Three qubits on a triangle with Heisenberg exchange, and one mode with longitudinal coupling

With Pauli matrices X, Y, Z and an untruncated oscillator a, in units of a's quantum,
H = Z₁ + Z₂ + Z₃ − 0.25(X₁X₂ + Y₁Y₂ + Z₁Z₂ + X₁X₃ + Y₁Y₃ + Z₁Z₃ + X₂X₃ + Y₂Y₃ + Z₂Z₃) + a†a + 0.6(Z₁ − Z₂ + Z₃)(a + a†).
Bound the ground energy E from below, by sums of squares and by constraints on the ground state's moments.

Bounds are rounded outwards (lower ones down, upper ones up). Gaps and percentages come from the printed numbers.

H is real and commutes with Z₁Z₂Z₃ and the relabelling (3 → 1, 1 → 3). A Ritz state with up to 8 quanta gives E ≤ −4.10999999, which is S ≈ 0.360 below the uncoupled level at −3.750. Dropping the square A†A with A = 0.6(Z₁ − Z₂ + Z₃) + a leaves −1.08 + Z₁ + Z₂ + Z₃ − 0.25(X₁X₂ + Y₁Y₂ + X₁X₃ + Y₁Y₃ + X₂X₃ + Y₂Y₃) + 0.47(Z₁Z₂ + Z₂Z₃) − 0.97Z₁Z₃, so E ≥ −4.1843, a gap of 0.21 S.

Any other squares A†A may be dropped too, if what remains acts on the qubits alone. Letting A combine a, a† and qubit operators of the same symmetry gives −4.1120, closing 97% of that gap. Further terms in A, the best pair first, with the runners-up in brackets:
Z₂a and Z₂a†: −4.11000001, 99.99997% closed (in their place, the pair with Z₁Z₂Z₃a would reach about −4.11000001 and that with Z₁Z₃a −4.11000001).

Allowing every A that is linear in the oscillator is the same as minimizing ⟨H⟩ over moments of degree 2 with all ⟨A†A⟩ ≥ 0, and gives −4.11000001. An eigenstate also has ⟨[H, O]⟩ = 0.
A ground state has ⟨O†[H, O]⟩ ≥ 0 as well, since O cannot lower its energy. One case limits the fourth moment:
O = a²: ⟨1.2(Z₁a†²a − Z₂a†²a + Z₃a†²a) + 2a†²a²⟩ ≤ 0.

With O running over the products whose commutator fits the degree, and ⟨Oᵢ†[H, Oⱼ]⟩ a positive matrix, these constraints leave the bound at −4.11000001, a gap of 5.6e-8 S, both at degree 2 (67 moments, 0.1 s) and at degree 4 (161 moments, 2 s). The solver's residuals are bounded with the ground state's ‖aᵏψ‖ ≤ 1.8ᵏ, which follows from taking those powers for O. Maximizing ⟨H⟩ under all the constraints gives E ≤ −4.109948 with no trial state.

With ⟨H⟩ held below the Ritz bound, the squares and commutators of degree 4, with the limits on fourth moments, enclose these moments of the equal mixture of ground states:
moment | optimum with squares of degree 2 (uncertified) | proved
⟨Z₁⟩ | −1.000 | [−1.0000, −0.9999]
⟨Z₂⟩ | −1.000 | [−1.0000, −0.9999]
⟨X₁X₂⟩ | within 1e-4 of 0 | [−0.0001, 0.0001]
⟨Y₁Y₂⟩ | within 1e-4 of 0 | [−0.0001, 0.0001]
⟨Z₁Z₂⟩ | 1.000 | [0.9999, 1.0000]
⟨X₁X₃⟩ | within 1e-4 of 0 | [−0.0001, 0.0001]
⟨Y₁Y₃⟩ | within 1e-4 of 0 | [−0.0001, 0.0001]
⟨Z₁Z₃⟩ | 1.000 | [0.9999, 1.0000]
⟨Z₁a⟩ | −0.600 | [−0.6001, −0.5999]